An electron on a dipole of charges ±1 at a separation of 2.5: a two-sided bound from Temple's inequality, and the terms that raise the lower bound

An electron moves around two fixed point charges on the z axis: A, of charge 1, at z = −1.25, and B, of charge −1, at z = 1.25. Its distances are a from A and b from B. E is the ground-state energy. In atomic units, without the constant Coulomb energy between A and B,
  H = −∇²/2 + V, with V = 1/b − 1/a.
The task is to bound E from both sides, without a basis set. Proved bounds are rounded outwards at each step, starting from unrounded values. The window and the final percentages come from the printed energies, and a number after “at most” is rounded up.

The configurations are |a − b| ≤ 2.5 ≤ a + b. Let c = (a² + b² − 6.25)/(2ab), the cosine of the angle between the directions to A and B. The lowest state is unique and has no nodes, so it is a function of a and b. With Δ = ∇²,
  |∇a|² = 1, |∇b|² = 1, ∇a·∇b = c, Δa = 2/a, Δb = 2/b.

Let E₁ be the next level among states of this form, or the start of their continuum if there is none. On these states (H − E)(H − E₁) ≥ 0, as no level lies between. For a trial state with mean ⟨H⟩ < E₁ and variance σ² = ⟨H²⟩ − ⟨H⟩², that gives
  ⟨H⟩ − σ²/(E₁ − ⟨H⟩) ≤ E ≤ ⟨H⟩ (Temple's inequality).
E₁ may be replaced by a proved lower bound that is still above ⟨H⟩, but not by a variational estimate, which is too high. So first bound E₁ from below.

Leaving out the nonnegative term 1/b can only lower each level. What is left is K = −∇²/2 − 1/a. This is hydrogen-like, with levels −1/(2n²), and among all states with this angular momentum about the axis there is one with n = 1 below those with n = 2. This proves E₁ ≥ −0.125.

So use E₁ ≥ −0.125. Now take ψ = P exp(−S). For any function g,
  H(g exp(−S)) = (Wg + ∇S·∇g − Δg/2) exp(−S), with W = V + ΔS/2 − |∇S|²/2.
The variance is the mean square of Hψ/ψ − ⟨H⟩, the deviation of the local energy. Each round shows how much of it lies in a few regions, but chooses its term by scanning a fixed list of 19 terms for P and 3 for S. A constant in a denominator is tried at two values, and the better is used. Terms are ranked by the lower bound that they give. The best term, one of the next four, the one with the lowest ⟨H⟩ and a few drawn at random are shortlisted and optimized more thoroughly, and the best of them is kept. A large variational calculation, which is no part of the proof, is done first to set the regions and the constants, to measure gains and to judge when to stop.
The tables below are only computed. Those of the shortlists use unrounded values, and leave out near-ties with the best. For each state that is kept, P is optimized again after S is rounded, and ⟨H⟩ and σ² are enclosed by quadrature with rigorous error bounds.

Start with S = 1.01a − 0.25b and P = 1. The local energy is
  W = 0.01/a + 0.75/b − 0.5413 + 0.2525c,
so its mean and variance follow from those of its terms, which are shown rounded:
  term | mean | covariances with the terms so far
  1/a | 0.86667 | 0.8212
  1/b | 0.32907 | 0.0282, 0.01816
  c | 0.57334 | −0.1401, −0.04462, 0.1962
Then ⟨H⟩ ≈ −0.14106 and σ² ≤ 0.00563. Temple's correction is at most 0.00563/0.0160 ≤ 0.352, which proves −0.494 ≤ E ≤ −0.1410.

Round 1. Of four regions, which may overlap, those with the most variance are:
  region | probability | share of σ² | mean deviation there
  a < 0.6 | 9% | 23% | −0.03
  b < 1 | under 0.5% | 39% | 0.58
  c < −0.2 | 8% | 46% | −0.10
With S = αa + βb, some shortlisted terms for P have these values of ∇S·∇g − Δg/2:
  g = ab: −a/b − b/a − c + αb + βa + αac + βbc
  g = b(a − b)²: −a²/b + 6a + 2b²/a − 9b − 2ac + 4bc + 2αab − 2αb² + βa² − 4βab + 3βb² + αa²c − 4αabc + 3αb²c + 2βabc − 2βb²c
With all the parameters optimized again for each shortlisted term:
  term | its coefficient | ⟨H⟩ | σ² | lower bound
  (a − b)²/(a + b) in P | −0.036 | −0.1409 | 0.00388 | −0.385
  ab in P | 0.10 | −0.1422 | 0.00132 | −0.219
  b(a − b)² in P | −0.0069 | −0.1418 | 0.00284 | −0.311
Keep ab in P. Rounded, S = 1.24a − 0.14b and P = 1 + 0.1ab.
Then ⟨H⟩ ≈ −0.14224 and σ² ≤ 0.00134. Temple's correction is at most 0.00134/0.0172 ≤ 0.0780, which proves −0.2203 ≤ E ≤ −0.1422.

Round 2. Of four regions, which may overlap, those with the most variance are:
  region | probability | share of σ² | mean deviation there
  b < 1 | under 0.5% | 54% | 0.34
  a > 4 | 4% | 12% | −0.057
  c < −0.2 | 9% | 27% | −0.010
With S = αa + βb, some shortlisted terms for P have these values of ∇S·∇g − Δg/2:
  g = b²: −3 + 2βb + 2αbc
  g = 1/(a + b): 1/(a(a + b)²) + 1/(b(a + b)²) − α(1 + c)/(a + b)² − β(1 + c)/(a + b)² − 2(1 + c)/(a + b)³
  g = (a − b)²: −2(a − b)/a + 2(a − b)/b + 2(c − 1) + 2α(1 − c)(a − b) + 2β(a − b)(c − 1)
  g = a: −1/a + α + βc
  g = a(a − b)²: 2a²/b − 9a − b²/a + 6b + 4ac − 2bc + 3αa² − 4αab + αb² − 2βa² + 2βab − 2αa²c + 2αabc + 3βa²c − 4βabc + βb²c
  g = b: −1/b + β + αc
With all the parameters optimized again for each shortlisted term:
  term | its coefficient | ⟨H⟩ | σ² | lower bound
  b² in P | −0.024 | −0.14320 | 8.75×10⁻⁴ | −0.1913
  1/(a + b) in P | 0.11 | −0.14241 | 0.00127 | −0.2155
  (a − b)² in P | −0.017 | −0.14294 | 9.33×10⁻⁴ | −0.1950
  a in P | −0.13 | −0.14291 | 7.95×10⁻⁴ | −0.1873
  a(a − b)² in P | −0.013 | −0.14244 | 5.23×10⁻⁴ | −0.1724
  b in P | −0.049 | −0.14263 | 0.00129 | −0.2156
Keep a(a − b)² in P, although b² in P gives a lower ⟨H⟩. Rounded, S = 1.28a − 0.13b and P = 1 + 0.137ab − 0.012a(a − b)².
Then ⟨H⟩ ≈ −0.14243 and σ² ≤ 5.26×10⁻⁴. Temple's correction is at most 5.26×10⁻⁴/0.0174 ≤ 0.0303, which proves −0.1728 ≤ E ≤ −0.1424.

Round 3. Of four regions, which may overlap, those with the most variance are:
  region | probability | share of σ² | mean deviation there
  a < 0.6 | 10% | 12% | −0.017
  b < 1 | under 0.5% | 15% | 0.12
  a > 4 | 3% | 37% | −0.067
With S = αa + βb, some shortlisted terms for P have these values of ∇S·∇g − Δg/2:
  g = (a + b)³: −3(a + b)²/a − 3(a + b)²/b − 6(1 + c)(a + b) + 3α(1 + c)(a + b)² + 3β(1 + c)(a + b)²
  g = (a − b)⁴: −4(a − b)³/a + 4(a − b)³/b + 12(a − b)²(c − 1) + 4α(1 − c)(a − b)³ + 4β(a − b)³(c − 1)
With all the parameters optimized again for each shortlisted term:
  term | its coefficient | ⟨H⟩ | σ² | lower bound
  (a + b)³ in P | no gain (meaning under about 1% of what is left to gain)
  (a − b)²/(a + b) in P | −0.038 | −0.14312 | 1.41×10⁻⁴ | −0.1509
  (a − b)² in P | −0.019 | −0.14341 | 1.92×10⁻⁴ | −0.1538
  (a − b)⁴ in P | −0.00078 | −0.14302 | 3.96×10⁻⁴ | −0.1650
Keep (a − b)²/(a + b) in P, although (a − b)² in P gives a lower ⟨H⟩. Rounded, S = 1.24a − 0.195b and P = 1 + 0.08ab − 0.016a(a − b)² − 0.039(a − b)²/(a + b).
Then ⟨H⟩ ≈ −0.143124 and σ² ≤ 1.42×10⁻⁴. Temple's correction is at most 1.42×10⁻⁴/0.0181 ≤ 0.00785, which proves −0.15098 ≤ E ≤ −0.14312.

Round 4. Of four regions, which may overlap, those with the most variance are:
  region | probability | share of σ² | mean deviation there
  a < 0.6 | 10% | 28% | within ±0.0005
  a > 4 | 4% | 54% | −0.037
  c < −0.2 | 9% | 15% | −0.004
With S = αa + βb, some shortlisted terms for P have these values of ∇S·∇g − Δg/2:
  g = 1/(5 + b)²: 2/(b(5 + b)³) − 2β/(5 + b)³ − 2αc/(5 + b)³ − 3/(5 + b)⁴
  g = (a − b)⁶: −6(a − b)⁵/a + 6(a − b)⁵/b + 30(a − b)⁴(c − 1) + 6α(1 − c)(a − b)⁵ + 6β(a − b)⁵(c − 1)
With all the parameters optimized again for each shortlisted term:
  term | its coefficient | ⟨H⟩ | σ² | lower bound
  1/(a + b) in P | 0.24 | −0.14350 | 6.27×10⁻⁵ | −0.1469
  b(a − b)² in P | −0.0011 | −0.14324 | 1.17×10⁻⁴ | −0.1496
  1/(5 + b)² in P | 5.0 | −0.14333 | 1.11×10⁻⁴ | −0.1494
  (a − b)⁶ in P | −0.000032 | −0.14323 | 1.08×10⁻⁴ | −0.1492
  (a − b)/(a + b) in P | −0.077 | −0.14334 | 8.64×10⁻⁵ | −0.1481
Keep 1/(a + b) in P. Rounded, S = 1.19a − 0.25b and P = 1 + 0.055ab − 0.016a(a − b)² − 0.0612(a − b)²/(a + b) + 0.248/(a + b).
Then ⟨H⟩ ≈ −0.143504 and σ² ≤ 6.44×10⁻⁵. Temple's correction is at most 6.44×10⁻⁵/0.0185 ≤ 0.00349, which proves −0.14700 ≤ E ≤ −0.14350.

Round 5. Of four regions, which may overlap, those with the most variance are:
  region | probability | share of σ² | mean deviation there
  a < 0.6 | 9% | 28% | 0.005
  a > 4 | 5% | 20% | −0.008
  c < −0.2 | 9% | 17% | 0.003
With S = αa + βb, some shortlisted terms for P have these values of ∇S·∇g − Δg/2:
  g = 1/(1 + a): 1/(a(1 + a)²) − α/(1 + a)² − βc/(1 + a)² − 1/(1 + a)³
  g = 1/(2 + b)²: 2/(b(2 + b)³) − 2β/(2 + b)³ − 2αc/(2 + b)³ − 3/(2 + b)⁴
With all the parameters optimized again for each shortlisted term:
  term | its coefficient | ⟨H⟩ | σ² | lower bound
  b in P | no gain
  (a − b)⁴ in P | −0.00019 | −0.143491 | 5.61×10⁻⁵ | −0.14652
  (a − b)⁴ in S | 0.00017 | −0.143492 | 5.84×10⁻⁵ | −0.14665
  1/(1 + a) in P | 0.079 | −0.143540 | 4.72×10⁻⁵ | −0.14609
  1/(2 + b)² in P | −0.45 | −0.143509 | 5.29×10⁻⁵ | −0.14637
Keep 1/(1 + a) in P. Rounded, S = 1.16a − 0.27b and P = 1 + 0.04ab − 0.013a(a − b)² − 0.085(a − b)²/(a + b) + 0.24/(a + b) + 0.083/(1 + a).
Then ⟨H⟩ ≈ −0.143542 and σ² ≤ 4.84×10⁻⁵. Temple's correction is at most 4.84×10⁻⁵/0.0185 ≤ 0.00262, which proves −0.14617 ≤ E ≤ −0.14354.
Only five rounds were planned, so stop here.

The window is 0.0026 wide, at most 1.9% of the binding energy below the continuum at 0. The large variational calculation gives E ≈ −0.14358 and E₁ ≤ 0 (computed). So 98% of the window lies below E, and a better bound on E₁ could cut Temple's correction by at most 88%.